A correlation in the Ising ferromagnet in a field on a two-dimensional net with coordination 2 and 5

The infinite net has sites A, B and C in each cell (x,y). The bonds are A–A(1,0), A–B, A–B(1,0), A–C(0,−1), B–B(1,0), B–C and their translates, where a bare letter means cell 0. Each site has a spin + or −, and δᵢⱼ is 1 for equal spins and 0 otherwise, while uᵢ is 1 for + and 0 for −. The Boltzmann weight has a factor (3/2)^δᵢⱼ for each bond and (5/3)^uᵢ for each site. Up to a shift of the energy's zero, that is H = −ΣJσᵢσⱼ − hΣσᵢ with βJ = 0.203 and βh = 0.255. Bound ⟨δᵢⱼ⟩ on sites A and B, averaged over the lattice's symmetries, in any periodic Gibbs state.

Bounds are rounded outwards (lower ones down, upper ones up), and the gaps between them come from the printed numbers.

Averaging over lattice symmetries keeps a state Gibbs. In a Gibbs state any finite set of free sites has Boltzmann probabilities given its boundary (the Dobrushin–Lanford–Ruelle equations), but the boundary's distribution is unknown. So any quantity's average lies between its least and greatest conditional mean, and terms that average to zero by symmetry may be added to it first. The tables give these conditional means, with one boundary state for each distinct row of means, and in each ⟨X⟩ is the wanted average.

Let site 0 = A be free, with the boundary 1 = A(1,0), 2 = A(−1,0), 3 = B, 4 = B(1,0), 5 = C(0,−1). Take X = (δ₀₃ + δ₀₄)/2, Y = u₀, V = (u₁ + u₂ + u₃ + u₄)/4 and W = (u₁ + u₂)/2. By symmetry ⟨Y⟩ = ⟨V⟩ and ⟨Y⟩ = ⟨W⟩.
boundary | odds +:− | X | Y | V | W | X + (6/7)(Y − V) − (1/10)(Y − W) | X + (6/5)(Y − V) − (7/9)(Y − W)
+++++ | 405:32 | 405/437 | 405/437 | 1 | 1 | 0.871 | 0.896
++++− | 45:8 | 45/53 | 45/53 | 1 | 1 | 0.735 | 0.785
+++−+ | 45:8 | 1/2 | 45/53 | 3/4 | 1 | 0.600 | 0.736
+++−− | 5:2 | 1/2 | 5/7 | 3/4 | 1 | 0.498 | 0.679
++−−+ | 5:2 | 2/7 | 5/7 | 1/2 | 1 | 0.498 | 0.765
++−−− | 10:9 | 9/19 | 10/19 | 1/2 | 1 | 0.544 | 0.874
+−+++ | 45:8 | 45/53 | 45/53 | 3/4 | 1/2 | 0.899 | 0.696
+−++− | 5:2 | 5/7 | 5/7 | 3/4 | 1/2 | 0.662 | 0.505
+−+−+ | 5:2 | 1/2 | 5/7 | 1/2 | 1/2 | 0.662 | 0.590
+−+−− | 10:9 | 1/2 | 10/19 | 1/2 | 1/2 | 0.520 | 0.511
+−−−+ | 10:9 | 9/19 | 10/19 | 1/4 | 1/2 | 0.708 | 0.785
+−−−− | 40:81 | 81/121 | 40/121 | 1/4 | 1/2 | 0.755 | 4889/5445
−−+++ | 5:2 | 5/7 | 5/7 | 1/2 | 0 | 0.827 | 0.416
−−++− | 10:9 | 10/19 | 10/19 | 1/2 | 0 | 66/133 | 0.149
−−+−+ | 10:9 | 1/2 | 10/19 | 1/4 | 0 | 0.684 | 0.422
−−+−− | 40:81 | 1/2 | 40/121 | 1/4 | 0 | 0.536 | 0.340
−−−−+ | 40:81 | 81/121 | 40/121 | 0 | 0 | 0.920 | 0.809
−−−−− | 160:729 | 729/889 | 160/889 | 0 | 0 | 0.956 | 0.896
X + (6/7)(Y − V) − (1/10)(Y − W) is least at −−++−, so ⟨X⟩ ≥ 66/133. X + (6/5)(Y − V) − (7/9)(Y − W) is greatest at +−−−−, so ⟨X⟩ ≤ 4889/5445.

Let sites 0 = C(0,−1) and 1 = A be free, with the boundary 2 = B(0,−1), 3 = A(1,0), 4 = A(−1,0), 5 = B, 6 = B(1,0). Take X = (δ₁₅ + δ₁₆)/2, Y = u₁, V = (u₂ + u₃ + u₄ + u₅ + u₆)/5 and W = u₂. By symmetry ⟨Y⟩ = ⟨V⟩ and ⟨Y⟩ = ⟨W⟩.
boundary | odds ++:+−:−+:−− | X | Y | V | W | X + (33/10)(Y − V) − (22/37)(Y − W) | X + (3/5)(Y − V) − (2/15)(Y − W)
+++++ | 2025:160:540:96 | 0.909252 | 0.909252 | 1 | 1 | 0.6637 | 0.866903
++++− | 225:40:60:24 | 1/2 | 285/349 | 4/5 | 1 | 0.664 | 0.534
+++−− | 75:30:20:18 | 48/143 | 95/143 | 3/5 | 1 | 0.748 | 0.419
++−++ | 225:40:60:24 | 285/349 | 285/349 | 4/5 | 1 | 0.980 | 0.851
++−+− | 75:30:20:18 | 1/2 | 95/143 | 3/5 | 1 | 0.912 | 0.583
++−−− | 150:135:40:81 | 108/203 | 95/203 | 2/5 | 1 | 1.073 | 0.644
+−−++ | 75:30:20:18 | 95/143 | 95/143 | 3/5 | 1 | 1.076 | 0.748
+−−+− | 150:135:40:81 | 1/2 | 95/203 | 2/5 | 1 | 1.041 | 0.612
+−−−− | 600:1215:160:729 | 243/338 | 95/338 | 1/5 | 1 | 1.414 | 0.863
−++++ | 2025:160:1215:216 | 405/452 | 405/452 | 4/5 | 0 | 0.680 | 0.834
−+++− | 225:40:135:54 | 1/2 | 180/227 | 3/5 | 0 | 0.665 | 0.510
−++−− | 50:20:30:27 | 47/127 | 80/127 | 2/5 | 0 | 0.754 | 0.424
−+−++ | 225:40:135:54 | 180/227 | 180/227 | 3/5 | 0 | 0.958 | 0.803
−+−+− | 50:20:30:27 | 1/2 | 80/127 | 2/5 | 0 | 0.884 | 0.554
−+−−− | 200:180:120:243 | 423/743 | 320/743 | 1/5 | 0 | 1.074 | 0.650
−−−++ | 50:20:30:27 | 80/127 | 80/127 | 2/5 | 0 | 1.014 | 0.684
−−−+− | 200:180:120:243 | 1/2 | 320/743 | 1/5 | 0 | 1.005 | 0.581
−−−−− | 800:1620:480:2187 | 0.7484 | 0.2516 | 0 | 0 | 1.429 | 0.866
X + (33/10)(Y − V) − (22/37)(Y − W) is least at +++++, so ⟨X⟩ ≥ 0.6637. X + (3/5)(Y − V) − (2/15)(Y − W) is greatest at +++++, so ⟨X⟩ ≤ 0.8670.

Using every such identity gives a linear program for the boundary states' probabilities. Each row below adds one set of free sites, which replaces any that it contains. Gaps are relative to |⟨δᵢⱼ⟩ − 1/2|, the distance from random states, which is 0.267 at the last row's midpoint.
region added | unknowns | ⟨δᵢⱼ⟩ ≥ | ⟨δᵢⱼ⟩ ≤ | gap | time
each single site | 23 | 0.710 | 0.823 | 42% | 0.01 s
C(0,−1), A | 20 | 0.749 | 0.811 | 23% | 0.01 s
A, B | 56 | 0.760 | 0.778 | 6.7% | 0.02 s
A, A(1,0) | 128 | 0.761 | 0.777 | 6.0% | 0.05 s
C(0,−1), A, B | 136 | 0.763 | 0.774 | 4.1% | 0.05 s
A, A(1,0), B(1,0) | 136 | 0.763 | 0.774 | 4.1% | 0.05 s
C(0,−1), A, B, C | 108 | 0.763 | 0.774 | 4.1% | 0.04 s
C(0,−1), C(1,−1), A, A(1,0), B(1,0) | 108 | 0.7653 | 0.7730 | 2.9% | 0.06 s
C(0,−1), C(1,−1), A, A(1,0), B(1,0), C(1,0) | 72 | 0.7653 | 0.7729 | 2.8% | 0.05 s
C(0,−1), C(1,−1), A, B, C, A(1,0), B(1,0) | 328 | 0.7663 | 0.7683 | 0.75% | 1 s

In row 9, the range is [0.6032, 0.8227] from one region and its own symmetries alone, [0.7597, 0.7804] with identities between single sites and [0.7653, 0.7729] with those between pairs. With the weight (3/2)^(δᵢⱼ) changed to w^(δᵢⱼ), row 9 gives [0.5882, 0.5911] at w = 8/7, [0.6374, 0.6441] at w = 5/4, [0.9298, 0.9328] at w = 2 and [0.9912, 0.9918] at w = 3.